The order of the low levels of BeLiH⁶⁺ (line with spacings R and 2R, R = 1 bohr)

Two electrons move in the continuum around fixed nuclei: Be, Li and H lie on a line in that order, with spacings R and 2R, where R = 1. In atomic units Ĥ = h₁ + h₂ + 1/r₁₂, with h = −∇²/2 − 4/r_Be − 3/r_Li − 1/r_H. Energies omit the nuclear repulsion, 12/1 + 3/2 + 4/3 ≈ 14.833. The point group is C∞v, of whose rotations about the z axis only multiples of 45° are used to sort the states. Levels are numbered 1¹Σ⁺, 2¹Σ⁺, … in each sector. How much of their order can be proved?

Bounds are rounded outwards (lower ones down, upper ones up). Gaps come from the printed numbers.

The states of h below −2.44 are counted by the eigenvalues above 1 of its Birman–Schwinger kernel. Expanding that in 1518 Sturmians, with a bound on the rest, shows that eigenvalue number 15 is at most 0.953, so there are only 14: 6×σ + 3×π + δ. Gaussian orbitals |i⟩ approximate those, and 3×σ + 2×π more allow for correlation. Bounds on their residuals prove h ≥ Σ eᵢ|i⟩⟨i| − 2.44(1 − P), where P projects on all 21. These are the main ones used below, with their radius about the centre of charge, their mean inverse distance from each kind of centre (which shows where they sit) and their e:

orbital | √⟨r²⟩ | ⟨1/r_Be⟩ | ⟨1/r_Li⟩ | ⟨1/r_H⟩ | e
1σ | 0.797 | 3.75 | 1.21 | 0.35 | −11.508
2σ | 0.631 | 1.42 | 3.00 | 0.48 | −8.523
1π | 1.12 | 1.14 | 1.02 | 0.38 | −4.918
3σ | 1.58 | 0.97 | 0.80 | 0.42 | −4.165
4σ | 1.4 | 1.00 | 0.97 | 0.63 | −3.849

Without repulsion a configuration has its bare energy, the sum of its e. A state with an electron outside P is only known to lie above −11.508 − 2.44 = −13.948, a ceiling on every bound from these orbitals. Bazley's projection restores part of the repulsion: by Cauchy–Schwarz, 1/r₁₂ is at least the operator that is (Q r₁₂ Q)⁻¹ on a set Q of configurations and 0 elsewhere, so that replacement lowers every level. Here Q holds all 441 products, and the true Ĥ in the same space gives upper bounds (10 s). Each gap is relative to the level's distance below the one-electron ion at −11.507.

level | leading configuration (uncertified) | its bare energy | lower | upper | gap
1¹Σ⁺ | (1σ)² 94% | −11.508 − 11.508 = −23.016 | −21.079 | −20.906 | 1.8%
1³Σ⁺ | 1σ 2σ over 99% | −11.508 − 8.523 = −20.031 | −19.042 | −19.025 | 0.23%
2¹Σ⁺ | 1σ 2σ 93% | −11.508 − 8.523 = −20.031 | −18.624 | −18.485 | 2.0%
1³Π | 1σ 1π 98% | −11.508 − 4.918 = −16.426 | −15.478 | −15.450 | 0.71%
3¹Σ⁺ | (2σ)² 95% | −8.523 − 8.523 = −17.046 | −15.448 | −15.288 | 4.2%
1¹Π | 1σ 1π 96% | −11.508 − 4.918 = −16.426 | −15.379 | −15.318 | 1.6%
2³Σ⁺ | 1σ 3σ 86% | −11.508 − 4.165 = −15.673 | −14.950 | −14.930 | 0.58%
4¹Σ⁺ | 1σ 3σ 75% | −11.508 − 4.165 = −15.673 | −14.900 | −14.861 | 1.2%
3³Σ⁺ | 1σ 4σ 82% | −11.508 − 3.849 = −15.357 | −14.657 | −14.625 | 1.0%
5¹Σ⁺ | 1σ 4σ 73% | −11.508 − 3.849 = −15.357 | −14.579 | −14.484 | 3.2%

The same calculation puts every other level at −14.247 or above, so exactly 5·1 + 1·2 + 3·3 + 1·6 = 22 states lie lower, counting each level's spin and spatial degeneracy. The proved order is 1¹Σ⁺ < 1³Σ⁺ < 2¹Σ⁺ < 1³Π < {3¹Σ⁺, 1¹Π} < 2³Σ⁺ < 4¹Σ⁺ < 3³Σ⁺ < 5¹Σ⁺, with overlapping enclosures in braces. Repulsion puts 1³Π below 3¹Σ⁺, although 1σ 1π starts 0.620 above (2σ)².

Separate Temple–Lehmann bounds with correlated Gaussians narrow 1¹Σ⁺ to [−20.9176017, −20.9175556], 1³Σ⁺ to [−19.0269537, −19.0269161], 2¹Σ⁺ to [−18.49690, −18.49668] and 1³Π to [−15.455879, −15.454925].

Where one configuration makes up at least half of both a triplet and a singlet of the same symmetry, the best of these enclosures test Hund's rule. The means are those of the pure configuration in each spin:

configuration | levels | ⟨r₁₂⟩ | ⟨1/r₁₂⟩ | singlet − triplet | lower level
1σ 2σ | 1³Σ⁺, 2¹Σ⁺ | 1.10, 0.908 | 1.02, 1.54 | [0.5300161, 0.5302737] | triplet
1σ 1π | 1³Π, 1¹Π | 1.16, 1.07 | 1.01, 1.20 | [0.075925, 0.137879] | triplet
1σ 3σ | 2³Σ⁺, 4¹Σ⁺ | 1.49, 1.46 | 0.814, 0.960 | [0.030, 0.089] | triplet
1σ 4σ | 3³Σ⁺, 5¹Σ⁺ | 1.60, 1.58 | 0.791, 0.945 | [0.046, 0.173] | triplet